Four polarized electrons on a sphere around a monopole

Four polarized electrons move on a continuous sphere of radius R = 0.5 bohr, pierced evenly by five flux quanta (all Landau levels, no Zeeman term). In units of R and ħ²/mR², and with kinetic momenta π, H = Σ½πᵢ² + ΣV over six pairs, with V = 0.5/r along the chord r. E is the lowest level with L = 4.

Bounds are rounded outwards (lower ones down, upper ones up). Gaps come from the printed numbers.

Shells l = 5/2, 7/2, 9/2, 11/2, … have energies 1.25, 4.75, 9.25, 14.75, … This symmetry first occurs in the configuration (5/2)⁴, and has 1, 3, 8, 3, 5, 14, 3, … multiplets at kinetic energies 5, 8.5, 12, 13, 15.5, 16.5, 18.5, … So r ≤ 2 gives E ≥ 5 + 6 × 0.25 = 6.5.

In Legendre polynomials 1/r = ΣPₖ and r = 4/3 − (4/5)P₁ − (4/21)P₂ − (4/45)P₃ − (4/77)P₄ − … By exchange symmetry and angular momentum J, that state and the first of some other symmetries have these numbers of pairs.
pair | J | ⟨1/r⟩ = ⟨P₀⟩ + ⟨P₁⟩ + … | ⟨r⟩ | L = 4 | L = 2 | L = 0
(5/2)², antisymmetric | 0 | 1 − 5/7 + 5/14 − 5/42 + 1/42 + … = 6/11 | 24/13 | 1/3 | 1/3 | 4/3
(5/2)², antisymmetric | 2 | 1 − 23/49 + 1/28 + 29/588 − 1/84 + … = 325/539 | 1700/1001 | 5/3 | 8/3 | 5/3
(5/2)², antisymmetric | 4 | 1 + 5/49 − 5/28 − 95/1764 − 1/252 + … = 4199/4851 | 1292/1001 | 4 | 3 | 3
For L = 4, first order is 5 + 0.5 × (0.1818 + 1.0049 + 3.4624), so E ≤ 7.325. Bazley's V ≥ Π(ΠV⁻¹Π)⁻¹Π, with Π projecting on this configuration, puts 1/⟨r⟩ for ⟨1/r⟩, giving 5 + 0.5 × (0.1806 + 0.9814 + 3.0991) ≈ 7.131. The untouched levels start at 8.5, so E ≥ 7.130.

Projecting V + c on all products under a kinetic cut leaves the others above cut − 6c. For example 1/(V + 4.2) ≈ 0.215 − 0.0183P₁ − 0.0151P₂ − 0.0128P₃ − … Against Rayleigh–Ritz there, relative to the Coulomb shift 2.31:
cut | multiplets | c | lower | upper | gap | time
12 | 4 | 0.7 | 7.268 | 7.314 | 2.0% | 30 ms
16.5 | 20 | 1.5 | 7.293 | 7.310 | 0.74% | 0.10 s
21 | 57 | 2.2 | 7.3000 | 7.3085 | 0.37% | 0.21 s
26.5 | 124 | 3.1 | 7.3031 | 7.3080 | 0.21% | 0.47 s
33 | 249 | 4.2 | 7.3050 | 7.3076 | 0.11% | 2.3 s
At the last cut c = 0 would give 7.2979. Altogether 7.3050 ≤ E ≤ 7.3076. In the trial state's main configurations, the projected (and trial) state has weight 0.996 (0.996) in (5/2)⁴ and 0.003 (0.003) in (5/2)³(7/2), and its pairs average P₁ ≈ −0.118 (−0.118), P₂ ≈ −0.090 (−0.090) and P₃ ≈ −0.027 (−0.027).

The same method encloses those other symmetries' lowest levels.
symmetry | first in | first order | lowest level | against E
L = 2 | (5/2)⁴ | 5 + 0.5 × (0.1818 + 1.6079 + 2.5968) ≈ 7.193 | [7.1792, 7.1829] | 0.1221 to 0.1284 below
L = 0 | (5/2)⁴ | 5 + 0.5 × (0.7273 + 1.0049 + 2.5968) ≈ 7.165 | [7.1550, 7.1590] | 0.1460 to 0.1526 below